Completing the square for He₂H₂⁵⁺ as a piece of the diamond lattice

Nuclei 1–4, of charges 1, 2, 2, 1, are fixed at (0,0,1), (1,1,0), (2,2,1) and (3,3,0), in units of 1.2/√3. An electron in ℝ³, at distances r₁, …, r₄ from them, has H = −½Δ − 1/r₁ − 2/r₂ − 2/r₃ − 1/r₄ in atomic units. We bound its ground energy E from below by an inequality that holds point by point.

Bounds are rounded outwards (lower ones down, upper ones up). Gaps, and the percentages of them closed, come from the printed numbers.

For any real vector field F, ‖∇ψ + Fψ‖² ≥ 0 shows that E is at least the infimum of W = V + ½div F − ½|F|², V being H's potential. With unit vectors uᵢ pointing away from the nuclei, div uᵢ = 2/rᵢ. So F = u₁ + 2u₂ + 2u₃ + u₄ cancels V exactly, but reaches |F| = 6 far away and proves only E ≥ −18.

The point group C₂h makes the sites within {1,4} and {2,3} equivalent. The distances are
site | to 1 | to 2 | to 3 | to 4
1 | 0 | 1.2 | 1.96 | 3.02
2 | 1.2 | 0 | 1.2 | 1.96

Keep those cusps but let F = Σ fᵢuᵢ weaken with tᵢ = rᵢ/(rᵢ + 1.5). Then V + ½div F = Σ [(fᵢ − Zᵢ)/rᵢ + ½uᵢ·∇fᵢ], Zᵢ being the charges. Tuning the coefficients, and then searching among round ones nearby, gives
f₁ = 1 − 2.5t₁ − 4.5t₁² + t₁t₂ + t₁t₃ − 0.5t₁t₄,
f₂ = 2 − 3t₂ − 2t₂² + 2t₂t₁ + 4t₂t₃ + 3t₂t₄,
and the others by symmetry. Far away every t is 1, so Σ fᵢ = 2×(−4.5) + 2×6 = 3 and W = −4.5. At some nearer points, in floating point, with W from the two rounded columns before it:
point | all tᵢ | all fᵢ | V + ½div F | ½F² | W
centroid | 0.50 0.29 0.29 0.50 | −1.23 2.02 2.02 −1.23 | −4.526 | 0.000 | −4.526
midway 1–2 | 0.29 0.29 0.50 0.62 | 0.05 2.25 1.62 −1.90 | −3.580 | 1.306 | −4.886
midway 1–3 | 0.40 0.32 0.40 0.58 | −0.52 2.15 1.93 −1.67 | −3.935 | 1.656 | −5.591
1.5 beyond 1, seen from the centroid | 0.50 0.64 0.70 0.75 | −0.90 3.12 2.81 −2.60 | −1.467 | 2.822 | −4.289
1.5 beyond 2, seen from the centroid | 0.51 0.50 0.64 0.69 | −1.05 2.83 2.40 −2.24 | −1.649 | 2.873 | −4.522
At a nucleus W stays finite, but can depend on the direction of approach: −4.55 ± 0.85 at 1 and −5.49 ± 0.28 at 2. The lowest value that a search finds is −5.781, at the distances 2.0, 1.2, 0.48, 1.2 from the nuclei. Points prove nothing between them, so interval arithmetic covers space, up to symmetry, with about 70000 boxes, and proves W ≥ −5.79 in all of them and beyond. Hence E ≥ −5.79.

W is concave in the coefficients, so tuning them is a convex problem. The proved floors below come from unrounded coefficients, tuned with a penalty on their size and a margin far away to spare boxes; the last column is the optimum without those, on sample points and uncertified. If ten million boxes give no proof, the penalty is raised, and the table counts only the last try. Gaps are measured from the top of −5.4030 ≤ E ≤ −5.3939, which 15 Sturmian shells give in 2.4 s.
terms in fᵢ | coefficients | E ≥ | gap/(−E) | boxes | time | optimum
tᵢ | 2 | −8.61 | 60% | 4000 | 0.6 s | −8.56
up to tᵢ² | 4 | −7.39 | 37% | 100000 | 0.4 s | −7.34
up to tᵢ⁴ | 8 | −6.32 | 17% | 700000 | 0.9 s | −6.19
up to tᵢ², tᵢtⱼ | 10 | −5.62 | 4.2% | 1000000 | 3.6 s | −5.61
up to tᵢ³, tᵢtⱼ | 12 | −5.61 | 4.0% | 1000000 | 2.8 s | −5.60
up to tᵢ⁴, tᵢtⱼ, tᵢ²tⱼ, tᵢtⱼ² | 26 | −5.48 | 1.6% | 2000000 | 5.2 s | −5.462

From the optimum −7.34, two more powers of tᵢ close 59% of the gap, and the products tᵢtⱼ instead close 89%. Leaving out one product and its symmetric partners lowers the optimum −5.61 to −5.79 for t₁t₃ (1.96 apart), −5.78 for t₁t₂ (1.2 apart), −5.77 for t₂t₃ (1.2 apart) and −5.76 for t₁t₄ (3.02 apart).